Stretching zero-point energy of 3-chloropropene

Consider the 8 bonds of 3-chloropropene (SMILES C=CCCl), with the dihedral Cl–C–C–C near 120°, leaving out all other motion: 1 is C–Cl (1.822 Å, a = 1.7 Å⁻¹); 2 is C–C (1.493 Å, a = 1.78 Å⁻¹); 3 is C–C (1.336 Å, a = 1.84 Å⁻¹); 4 is C–H (1.100 Å, a = 1.97 Å⁻¹); 5 is C–H (1.098 Å, a = 1.95 Å⁻¹); 6 is C–H (1.096 Å, a = 1.92 Å⁻¹); 7 is C–H (1.093 Å, a = 1.91 Å⁻¹); 8 is C–H (1.095 Å, a = 1.92 Å⁻¹). With Δrᵢ a bond's extension and aᵢ its Morse parameter, let xᵢ = aᵢΔrᵢ ∈ ℝ, pᵢ = −i∂/∂xᵢ and yᵢ = 1 − exp(−xᵢ). Wilson's kinetic matrix and B3LYP/def2-SVP force constants, rounded and without couplings under 0.4%, give symmetric matrices g and f. In cm⁻¹, H = p·gp + y·fy, with

p·gp = 5.45p₁² + 8.9p₂² + 9.51p₃² + 70.4p₄² + 68.9p₅² + 66.8(p₆² + p₈²) + 66.1p₇² − 3.1p₁p₂ − 2.5p₁p₄ − 2.7p₁p₅ − 5.2(p₂p₃ + p₃p₈) − 3.6p₂p₄ − 3.7p₂p₅ − 4.2p₂p₆ − 5p₃p₆ − 5.1p₃p₇ − 3.5p₄p₅ − 4.7p₇p₈,
y·fy = 25400y₁² + 39100y₂² + 73700y₃² + 34400y₄² + 35500y₅² + 37500y₆² + 38800y₇² + 37900y₈² + 5600y₁y₂ − 750y₁y₃ + 1200y₁y₄ + 900y₁y₅ + 4300y₂y₃ + 1400y₂y₄ + 770y₂y₅ + 1000y₂y₆ + 1100(y₃y₆ + y₃y₈) + 830y₃y₇ + 330y₄y₅.

Bound its lowest eigenvalue E. All claims are about this model, not about experiment.

Bounds, including any figure marked "at least", are rounded outwards (lower ones down, upper ones up); within lower bounds, ε and d·η/2 are rounded up, and the bonds' energies down. The percentages below come from the printed numbers.

Uncoupled, each bond would be a Morse oscillator with energy √(gᵢᵢfᵢᵢ) − gᵢᵢ/4, in all 370.699 + 587.682 + 834.812 + 1538.601 + 1546.728 + 1566.019 + 1584.937 + 1574.438 = 9603.916. Since |2gᵢⱼpᵢpⱼ| ≤ ε(gᵢᵢpᵢ² + gⱼⱼpⱼ²) for ε = |gᵢⱼ|/√(gᵢᵢgⱼⱼ), and likewise for f, paying for the cross terms leaves the shares (0.643, 0.26, 0.411, 0.838, 0.829, 0.813, 0.862, 0.86) of the gᵢᵢ and (0.866, 0.825, 0.92, 0.954, 0.969, 0.975, 0.992, 0.989) of the fᵢᵢ. So E ≥ 276.76 + 272.63 + 513.82 + 1376.68 + 1387.44 + 1395.55 + 1466.65 + 1453.06 = 8142.59, and with one quantum in bond 2 the next level is at least 8684.38.

Completing a square with any vector field F(x) gives p·gp ≥ div F − F·g⁻¹F. Take F = N(y − η) for a matrix N with diagonal d, so that div F = Σdᵢ(1 − yᵢ), and put η = f⁻¹d/2. What remains is a quadratic form, and

E ≥ tr N − d·η/2 whenever f − Nᵀg⁻¹N ⪰ 0.

For N = diag(271.6, 343.8, 543.3, 1471, 1469.3, 1458, 1500, 1490.1) that matrix has the pivots 10900, 23200, 36700, 2900, 2430, 2970, 2950, 4.30, and E ≥ 8547.1 − 75.79. The choice N = √(gf) makes the matrix vanish. Its trace is half the sum of the harmonic frequencies 713.1, 1089.3, 1682.1, 3086.2, 3142.4, 3152.7, 3170.8, 3249.6, which before their rounding is at least 9643.18. It has d = (362.78, 569.49, 822.11, 1555.28, 1563.07, 1580.84, 1600.01, 1589.60) and η = (0.00567, 0.00572, 0.00501, 0.0223, 0.0218, 0.0209, 0.0206, 0.0209), whose unrounded values give d·η/2 ≤ 88.68.

From above, take the product of exp(−bᵢ(1 − mᵢ)xᵢ + bᵢyᵢ), with b = (68.27, 66.28, 88.03, 22.11, 22.7, 23.69, 24.23, 23.82) and means ⟨y⟩ = m = (0.00583, 0.00596, 0.00511, 0.0223, 0.0218, 0.0209, 0.0206, 0.0209). Its energy is 4758.44 (kinetic) + 4758.11 (variances) + 89.02 (m·fm). Ritz's method multiplies it by polynomials in y. Each distance below is to the best opposite bound, 9554.50 or 9554.69, relative to the anharmonic correction 88.68.

method | bound | distance | time
N diagonal | ≥ 8471.31 | 1220% | 60 ms
N on bonds that meet (32 entries) | ≥ 9534.4 | 23% | 70 ms
N full (64 entries) | ≥ 9554.50 | 0.21% | 40 ms
degree 0 (1 function) | ≤ 9605.6 | 58% | 50 ms
degree 2 (45 functions) | ≤ 9556.9 | 2.7% | 70 ms
degree 4 (495 functions) | ≤ 9554.78 | 0.32% | 100 ms
degree 6 (3003 functions) | ≤ 9554.69 | 0.21% | 300 ms

Temple's inequality cannot start, since 8684.38 is 870 below the trial energy. So 9554.50 ≤ E ≤ 9554.69 for 3-chloropropene, and the uncoupled value is too high by at least 49.

Forcing some entries of N to zero, and maximizing its trace again, shows what the 5 kinds of pair with the largest |NᵢⱼNⱼᵢ| are worth; the loss is the fall in the lower bound. Couplings are relative to the geometric mean of the diagonal, and the correlation of the y's is the Ritz state's.

pairs | bonds | in g | in f | correlation | loss
(2,3) | C–C, C–C | −0.283 | 0.040 | −0.166 | 170
(3,7) | C–C, C–H | −0.102 | 0.008 | −0.053 | 97
(3,8) | C–C, C–H | −0.103 | 0.010 | −0.055 | 96
(3,6) | C–C, C–H | −0.099 | 0.010 | −0.053 | 96
(2,6) | C–C, C–H | −0.086 | 0.013 | −0.047 | 61

For other masses, recalculate the full N, and the Ritz value at degree 6 with b and m adapted to the new g. A deuteron on bond 4 makes g₄₄ = 37.97 and 9147.11 ≤ E ≤ 9147.29. A deuteron on bond 5 makes g₅₅ = 37.12 and 9144.17 ≤ E ≤ 9144.36. A deuteron on bond 6 makes g₆₆ = 35.99 and 9137.06 ≤ E ≤ 9137.25. A deuteron on bond 7 makes g₇₇ = 35.61 and 9133.57 ≤ E ≤ 9133.76. A deuteron on bond 8 makes g₈₈ = 35.99 and 9136.36 ≤ E ≤ 9136.54. In this model deuterium therefore prefers bond 7 (C–H), by at least 2.6 cm⁻¹.

Gaps and ratios use the printed bounds unless stated. Intermediate decimals and uncertified values are each rounded from full precision. The final lower bound is that of the full N, kept to eight decimals.